Stark shift of HSeCl at 150 kV/cm

Treat HSeCl as a rigid rotor with principal axes a, b and c, ignoring nuclear spin. Its calculated dipole (B3LYP/def2-TZVPPD) is 1.31 D along the a axis and 0.58 D along the b axis. With no angular momentum about the field, a state is a function of the field's direction n = (x, y, z) in the frame (a, b, c). In GHz, with its rounded rotational constants, a coupling of 0.5034 per D·kV/cm and L = −i n×∇ on the unit sphere,

H = 235.5 L_x² + 4.307 L_y² + 4.229 L_z² − 98.9x − 43.8y.

Bound its lowest eigenvalue E, and how well 150 kV/cm orients the dipole. All claims are about this model, not about experiment.

Bounds, including derived ones and any figure marked "at least", are rounded outwards (lower ones down, upper ones up), and the field term's minimum is rounded down. Gaps and percentages come from the printed bounds.

The field term alone gives E ≥ −108.165. To use the kinetic energy, take Barta's bound E ≥ min Hψ/ψ with ψ = exp(k·n). The linear part of this local energy is (8.536k_x − 98.9)x + (239.729k_y − 43.8)y, when k_z = 0, and the rest is −235.5(n×k)_x² − 4.307(n×k)_y² − 4.229(n×k)_z². Cancelling the linear part, with k ≈ (11.6, 0.183, 0), proves E ≥ −587, worse than before. The better choice k = (2.94, 0.163, 0) has

Hψ/ψ ≈ −73.804x − 4.724y − 0.112x² + 4.053xy − 36.554y² − 43.485z².

Add 43.49(x² + y² + z² − 1), which is zero, and complete the squares:

43.38(x + 0.04672y − 0.8507)² + 6.842(y − 0.09325)² + 0.005015z² − 74.943.

Done in exact fractions, this gives E ≥ −74.95.

From above, k = (3.3, 0.17, 0) has |⟨n⟩| = coth 2|k| − 1/(2|k|) = 0.8486891, with |k| = 3.304376, and energy (0.8486891/3.304376)(4.268·3.3² + 119.8645·0.17² − 98.9·3.3 − 43.8·0.17). Hence E ≤ −72.909.

For a convergent ladder, keep the spherical harmonics up to J, and within the rest replace the field term by its minimum, about −108.165. That lowers H and leaves only shell J + 1 coupled; higher shells lie above 4.229(J + 2)(J + 3) − 108.165. At J = 0 the coupled levels solve E = −98.9²/[3(−99.6 − E)] − 43.8²/[3(131.6 − E)], the rest of shell 1 lies at 131.6, and the bound is the least of all these.

J | lower | Ritz (upper) | gap/|E| | time
0 | −127 | 0 | 174% | 5 ms
1 | −112 | −54 | 79% | 7 ms
2 | −91 | −68 | 32% | 6 ms
3 | −74.9 | −72.3 | 3.6% | 7 ms
4 | −73.04 | −72.90 | 0.19% | 6 ms
5 | −72.9636 | −72.9586 | 0.0069% | 8 ms
6 | −72.96162 | −72.96148 | 0.00019% | 10 ms
7 | −72.961575 | −72.961571 | 5.5×10⁻⁶% | 10 ms

So the exponentials miss E by 2.7% from below and 0.072% from above, and the ladder passes them at J = 3 and J = 5. Second-order perturbation theory, −(98.9²/8.536 + 43.8²/239.729)/3 = −385, is too low by at least 310. Harmonic libration about the field, with quanta 30.25 and 95.57, gives half their sum less 108.165, or −45.26, too high by at least 27. Taken alone, the dipole along a gives [−72.024, −72.023] and the dipole along b gives [−2.6949, −2.6948]; their sum is too low by at least 1.7.

E is concave in the field, and its slope against the relative field is −√(98.9² + 43.8²)⟨cos⟩, for the angle between dipole and field. At 148.5 and 151.5 kV/cm it is at least −72.10412 and −73.81984, against at most −72.96157 midway. So (−72.10412 + 72.96157)/0.01 ≤ √(98.9² + 43.8²)⟨cos⟩ ≤ (−72.96157 + 73.81984)/0.01, and for HSeCl ⟨cos⟩ lies in [0.79272, 0.79349]. The last Ritz state has ⟨n⟩ = (0.848, 0.043, 0), uncertified, for a dipole along (0.914, 0.405, 0). The next eigenvalue of this H, 8.536 above E without a field, lies in [−20.96408, −20.96374] by the last row's matrices, which is 51.9974 to 51.9979 above it.

Gaps and ratios use the printed bounds unless stated. Intermediate decimals and uncertified values are each rounded from full precision. The comparisons with E use the table's best bounds, which are tighter than the worked exponentials'.